BHe⁶⁺ at a bond length of 0.2: a lower bound from the local energy, built term by term

An electron moves around two fixed nuclei on the z axis: A, of charge 5, at z = −0.1, and B, of charge 2, at z = 0.1. The boron nucleus is A, not B. The electron's distances are a from A and b from B. E is the ground-state energy. In atomic units, without the constant Coulomb energy between A and B,
  H = −∇²/2 + V, with V = −5/a − 2/b.
A large variational calculation gives E ≈ −20.6120 (computed), and the continuum starts at 0. The task is to prove a lower bound without a basis set.

The configurations are |a − b| ≤ 0.2 ≤ a + b. Let c = (a² + b² − 0.04)/(2ab), the cosine of the angle between the directions to A and B. The lowest state is unique and has no nodes, so it is a function of a and b. With Δ = ∇²,
  |∇a|² = 1, |∇b|² = 1, ∇a·∇b = c, Δa = 2/a, Δb = 2/b.

The local energy of φ = exp(−S) is
  W = Hφ/φ = V + ΔS/2 − |∇S|²/2.
For any state ψ of this form, integration by parts gives ⟨ψ|H − W|ψ⟩ = ∫|∇ψ − ψ∇φ/φ|²/2 ≥ 0, so E ≥ inf W (Barta's inequality). Here S must be finite inside the region. It may have cusps, but no kink across a surface, which would add a delta function to W. W is concave in the coefficients of S, so optimizing them is a convex problem with one constraint for each configuration, and only a few constraints are active. Adding a multiple of f to S changes W at the rate Δf/2 − ∇S·∇f. It can raise the best bound by at most its coefficient times the sum of these rates, weighted by the active constraints' Lagrange multipliers. Limits are for ε → 0⁺. Where W diverges, the constraint is that its leading coefficient is not negative, and the rates are those of that coefficient. The rates use the printed coefficients. Multipliers and optimized values are only computed. The multipliers add up to 1, apart from those where W diverges, and negligible ones are left out. “Proved” means that W ≥ the bound, with its denominators cleared, was verified rigorously for all configurations by Bernstein subdivision. Proved bounds are rounded down, and the gaps and their percentages come from the bounds and E as printed.

Start with S = αa + βb, for which
  W = (α − 5)/a + (β − 2)/b − α²/2 − β²/2 − αβc.
With β = 2 and α = 5, E ≥ −24.5 is proved, which leaves a gap of 3.9 to the computed E.
At the optimum, the active constraints are:
  (1) a = 0.5, b = 0.7 (on the axis, on the side of A): W = −α²/2 − αβ − β²/2 + 2α + 10β/7 − 90/7, multiplier 1
  (2) a = 0.2 + ε, b = ε (at B): εW → β − 2, multiplier 5.6
  (3) a = ε, b = 0.2 + ε (at A): εW → α − 5, multiplier 5
Constraint (1) lies on a = b − 0.2, where
  W = (β − 2)/b − (α + β)²/2 + 5(α − 5)/(5b − 1).

Each new term comes from a scan of simple ones, with constants sized from the variational wave function. Every candidate in turn is added, with all the coefficients roughly optimized, and one is picked by how much of the gap it closes, with a penalty for a long Δf. The other candidates shown are sampled afterwards, favouring those that gain, but leaving out any that beat it or nearly tie. Pairs of the candidates shown are tried too, though some may be skipped. A pair is kept only if it looks clearly better than those tried that include the term picked and have no tiny coefficient. The search also tries dropping a term that it added earlier, or changing any constant in it. These tries are reported only when they are adopted.

Round 1. About 50 candidates are tried for a term γf, including these:
  f = (a − b)⁶, Δf = 12(a − b)⁵/a − 12(a − b)⁵/b + 60(1 − c)(a − b)⁴.
  f = b²/(0.1 + b), Δf = 6/(0.1 + b) − 6b/(0.1 + b)² + 2b²/(0.1 + b)³.
  f = a², Δf = 6. It makes ε²W → −2γ² at a = 1/ε + 0.2, b = 1/ε, so γ = 0.
  f = (a − b)⁴, Δf = 8(a − b)³/a − 8(a − b)³/b + 24(1 − c)(a − b)².
  f = ln(0.3 + a), Δf = 2/(a(0.3 + a)) − 1/(0.3 + a)².
  f = (a − b)², Δf = 12 − 4a/b − 4b/a − 4c.
One more from the sample is left out, because its weighted sum of rates is unreliable.
With all the coefficients optimized again:
  f | rates at (1), (2), (3) | weighted sum | best γ | bound
  (a − b)⁶ | −0.0011, −0.0019, −0.0019 | −0.021 | −250 | −22.7
  b²/(0.1 + b) | −5.5, 0, 0 | −5.5 | no gain (meaning under about 1% of what is left to gain)
  (a − b)⁴ | −0.018, −0.032, −0.032 | −0.36 | −18 | −22.2
  ln(0.3 + a) | −7.0, 0, 3.3 | 9.5 | no gain
  (a − b)² | −0.23, −0.4, −0.4 | −4.5 | −1.4 | −21.2
Keep (a − b)², so that S = αa + βb + γ(a − b)².
With γ = −1.4, β = 1.56 and α = 4.67, E ≥ −21.22 is proved, which leaves a gap of 0.61.
At the optimum, the active constraints are:
  (1) a = 0.158, b = 0.261 (on the side of A): multiplier 0.83
  (2) a = 0.31, b = 0.11 (on the axis, on the side of B): multiplier 0.17
Constraint (2) lies on a = 0.2 + b, where
  W = (5β − 2γ − 10)/(5b) − (α + β)²/2 + (5α + 2γ − 25)/(1 + 5b).

Round 2. About 45 candidates are tried for a term δf, including these:
  f = 1/(a² + b²), Δf = −12/(a² + b²)² + 8a²/(a² + b²)³ + 8b²/(a² + b²)³ + 16abc/(a² + b²)³.
  f = ln(0.3 + ab), Δf = 2a/(b(0.3 + ab)) + 2b/(a(0.3 + ab)) + 2c/(0.3 + ab) − a²/(0.3 + ab)² − b²/(0.3 + ab)² − 2abc/(0.3 + ab)².
  f = ln(0.2 + a + b), Δf = 1/(ab).
  f = ln(0.1 + ab), Δf = 2a/(b(0.1 + ab)) + 2b/(a(0.1 + ab)) + 2c/(0.1 + ab) − a²/(0.1 + ab)² − b²/(0.1 + ab)² − 2abc/(0.1 + ab)².
With all the coefficients optimized again:
  f | rates at (1), (2) | weighted sum | best δ | bound
  1/(a² + b²) | 510, 490 | 510 | 0.00020 | −21.11
  ln(0.3 + ab) | 1.4, 3.9 | 1.8 | 0.19 | −20.89
  ln(0.2 + a + b) | −4.4, −5.4 | −4.6 | −0.086 | −20.82
  ln(0.1 + ab) | 1.2, 6.7 | 2.1 | 0.11 | −20.99
Keep ln(0.2 + a + b), so that S = αa + βb + γ(a − b)² + δ ln(0.2 + a + b).
With δ = −0.086, γ = −1.35, β = 1.68 and α = 4.774, E ≥ −20.83 is proved, which leaves a gap of 0.22.
At the optimum, the active constraints are:
  (1) a = 0.13, b = 0.233 (on the side of A): multiplier 0.69
  (2) a = 1/ε, b = 1/ε + 0.2 (far away, on the axis, on the side of A): W → −α²/2 − αβ − β²/2, multiplier 0.18
  (3) a = 0.28, b = 0.08 (on the axis, on the side of B): multiplier 0.13

Round 3. About 45 candidates are tried for a term ηf, including these:
  f = ab/(2 + a + b), Δf = 2a/(b(2 + a + b)) + 2b/(a(2 + a + b)) + 2c/(2 + a + b) − 2a(2 + c)/(2 + a + b)² − 2b(2 + c)/(2 + a + b)² + 4ab(1 + c)/(2 + a + b)³.
  f = ln(0.2 + a² + b²), Δf = 4(16 + 25a² + 25b²)/(1 + 5a² + 5b²)².
  f = ln(0.03 + a²), Δf = 6/(0.03 + a²) − 4a²/(0.03 + a²)².
  f = b/(0.1 + a), Δf = 2/(b(0.1 + a)) − 2b/(a(0.1 + a)²) − 2c/(0.1 + a)² + 2b/(0.1 + a)³.
  f = b²/(1 + b), Δf = 6/(1 + b) − 6b/(1 + b)² + 2b²/(1 + b)³.
  f = (a − b)³, Δf = −6a²/b + 30a + 6b²/a − 30b − 12ac + 12bc.
  f = ln(a + b), Δf = 2/(a(a + b)) + 2/(b(a + b)) − 2(1 + c)/(a + b)².
With all the coefficients optimized again:
  f | rates at (1), (2), (3) | weighted sum | best η | bound
  ab/(2 + a + b) | 0.35, −3.2, 0.95 | −0.21 | −0.030 | −20.820
  ln(0.2 + a² + b²) | 7.5, 0, 2.3 | 5.5 | 0.00098 | −20.821
  ln(0.03 + a²) | 18, 0, −17 | 10 | 0.00046 | −20.820
  b/(0.1 + a) | 2.2, 0, 13 | 3.2 | 0.0062 | −20.810
  b²/(1 + b) | 0.71, −6.5, 1.7 | −0.46 | no gain
  (a − b)³ | −0.25, 0, −1.1 | −0.32 | −0.68 | −20.620
  ln(a + b) | −4.1, 0, −4.9 | −3.5 | −0.0011 | −20.821
Keep (a − b)³, so that S = αa + βb + γ(a − b)² + δ ln(0.2 + a + b) + η(a − b)³.
With η = −0.68, δ = −0.0917, γ = −1.3025, β = 1.63026 and α = 4.7916, E ≥ −20.6202 is proved, which leaves a gap of 0.0082.
At the optimum, the active constraints are:
  (1) a = 0.152, b = 0.213 (on the side of A): multiplier 0.53
  (2) a = 1/ε, b = 1/ε + 0.2 (far away, on the axis, on the side of A): W → −α²/2 − αβ − β²/2, multiplier 0.18
  (3) a = 0.255, b = 0.109 (on the side of B): multiplier 0.17
  (4) a = 0.08, b = 0.28 (on the axis, on the side of A): multiplier 0.12

Round 4. About 40 candidates are tried for a term ζf, including these:
  f = b/(1 + a), Δf = 2/(b(1 + a)) − 2b/(a(1 + a)²) − 2c/(1 + a)² + 2b/(1 + a)³.
  f = a/(1 + b), Δf = 2/(a(1 + b)) − 2a/(b(1 + b)²) − 2c/(1 + b)² + 2a/(1 + b)³.
  f = (a − b)⁴.
  f = ab/(2 + a + b).
  f = ln(0.2 + a² + b²).
  f = b²/(0.3 + b²), Δf = 6/(0.3 + b²) − 14b²/(0.3 + b²)² + 8b⁴/(0.3 + b²)³.
With all the coefficients optimized again:
  f | rates at (1), (2), (3), (4) | weighted sum | best ζ | bound
  b/(1 + a) | 0.72, 0, 3.3, −4.5 | 0.40 | 0.012 | −20.6159
  a/(1 + b) | 0.66, 0, −2.7, 4.6 | 0.44 | 0.013 | −20.6156
  (a − b)⁴ | 0.025, 0, 0.011, −0.29 | −0.020 | −0.043 | −20.6195
  ab/(2 + a + b) | 0.28, −3.2, 0.58, 0.96 | −0.21 | −0.029 | −20.6151
  ln(0.2 + a² + b²) | 8.2, 0, 5.0, 2.5 | 5.5 | 0.0010 | −20.6157
  b²/(0.3 + b²) | 2.6, 0, 5.6, −2.6 | 2.0 | 0.0021 | −20.6166
Keep ab/(2 + a + b), so that S = αa + βb + γ(a − b)² + δ ln(0.2 + a + b) + η(a − b)³ + ζab/(2 + a + b).
With ζ = −0.03, η = −0.68, δ = −0.09435, γ = −1.3055, β = 1.63682 and α = 4.79811, E ≥ −20.6153 is proved, which leaves a gap of 0.0033.

In all, S = 4.79811a + 1.63682b − 1.3055(a − b)² − 0.09435 ln(0.2 + a + b) − 0.68(a − b)³ − 0.03ab/(2 + a + b)
gives E ≥ −20.6153. The gap is 0.085% of the first one, and 0.016% of the binding energy. Optimized, all the terms give −20.6151, and leaving out one that was added earlier would give:
  without (a − b)²: −23.9
  without ln(0.2 + a + b): −20.82
  without (a − b)³: −20.82